Is Seidl's plan optimal for two electrons with a softened Coulomb repulsion?

On a continuous line, the unit cells from x = 0 to 5 have constant densities ρ = A 0.95, B 0.5, C 0.3, D 0.15, E 0.1. Pairs at distance d repel with w = 1/√(d² + 20.25). V is the least mean repulsion of any plan, a joint distribution of the 2 positions with density ρ.

Bounds on V are rounded outwards (lower ones down, upper ones up), and percentages come from the printed numbers. Numbers after “at least” are rounded down, and those after “within” up, as is the constant κ.

With ∫xρ = 2.95 and ∫x²ρ ≈ 7.27, the mean d² of a pair is at most 2(7.27 − 8.7/2) = 5.84, which would need a fixed centre of mass. As w is falling and convex in d², V ≥ 0.195.

The running totals of ρ are 0.95, 1.45, 1.75, 1.9, 2. Seidl's plan puts particles where they reach t and t + 1, for t uniform in (0, 1), moving linearly through
t | positions | repulsion, at the unrounded positions
0 | 0, 1.1 | 0.216
0.45 | 0.47, 2 | 0.210
0.75 | 0.79, 3 | 0.199
0.9 | 0.95, 4 | 0.184
0.95 | 1, 4.5 | 0.175
1 | 1.1, 5 | 0.168
Integrating over t gives V ≤ 0.2038454. The plan would be optimal if w were convex in d, but w is concave below d ≈ 3.18. The tangent at d = 5.73 stays under w down to 0, and using it on that stretch makes w convex and gives V ≥ 0.1940715. The two differ because neighbours come within 1.10.

A plan on cell centres becomes a continuous one, with the same distances, when all particles slide together across their cells. This one gives V ≤ 0.2032:
probability | cells | d | repulsion, rounded
0.4 | AB | 1 | 0.2169
0.3 | AC | 2 | 0.2031
0.15 | AD | 3 | 0.1849
0.1 | AE | 4 | 0.1661
0.05 | BB | 0 | 0.2222

For a lower bound, take any plan and round each coordinate up or down at random, independently and without bias, to a mesh of spacing h. That adds a variance of h²/6 on average, so if w″ ≤ κ the repulsion rises by at most κh²/6 for each pair. Here w″ peaks at d² = 30.375, and κ = 0.00223 suffices. Whatever the plan, each cell's weight goes equally to its ends, giving node occupations m. So for any potential u on the nodes, the rounded plan costs at least the mesh bound, Σmu + min(repulsion − Σu), minimized over all their configurations. For h = 1, with an optimal u rounded:
x = 0, 1, 2, 3, 4, 5: m = 0.475, 0.725, 0.4, 0.225, 0.125, 0.05; u = 0.0458, 0.0597, 0.0544, 0.0362, 0.0174, 0
Rounded down, Σmu is 0.09711 and the minimum is 0.10282, with particles at 1 and 1.

Finer meshes, with upper bounds from sliding plans across cells of side h (the best of which stands for V in gap/V), give
h | nodes | mesh bound | κh²/6, rounded up | V ≥ | V ≤ | gap/V | time
1 | 6 | 0.1999 | 0.0004 | 0.1995 | 0.2032 | 1.8% | <0.01 s
1/2 | 11 | 0.20103 | 0.00010 | 0.20093 | 0.20184 | 0.45% | <0.01 s
1/4 | 21 | 0.201320 | 0.000024 | 0.201296 | 0.201515 | 0.11% | <0.01 s
1/8 | 41 | 0.201388 | 0.000006 | 0.201382 | 0.201442 | 0.030% | <0.01 s
1/16 | 81 | 0.2014077 | 0.0000015 | 0.2014062 | 0.2014199 | 0.0068% | 0.02 s
1/32 | 161 | 0.2014120 | 0.0000004 | 0.2014116 | 0.2014152 | 0.0018% | 0.04 s

In the finest mesh plan, particles can coincide, and the centre of mass has variance 0.15, against 0.43 in Seidl's. A particle's mean distance to its nearest neighbour, by its cell, is (uncertified)
cell | A | B | C | D | E
Seidl's plan | 1.80 | 1.55 | 1.87 | 2.63 | 3.49
mesh plan | 1.99 | 0.67 | 2.12 | 3.41 | 4.19

The best of these bounds are 0.2014116 ≤ V ≤ 0.2014152, so Seidl's plan is too high by at least 1.2%. Changing the range in w = 1/√(d² + s), and taking the better of the mesh h = 1/16 and the bounds from Seidl's plan:
s | V ≥ | V ≤ | Seidl's plan | which is
2.25 | 0.427233 | 0.427400 | 0.427549 | too high by at least 0.034%
6.25 | 0.31717 | 0.31723 | 0.32016 | too high by at least 0.92%
49 | 0.136290 | 0.136296 | 0.137406 | too high by at least 0.81%
182.25 | 0.0730469 | 0.0730481 | 0.0732610 | too high by at least 0.29%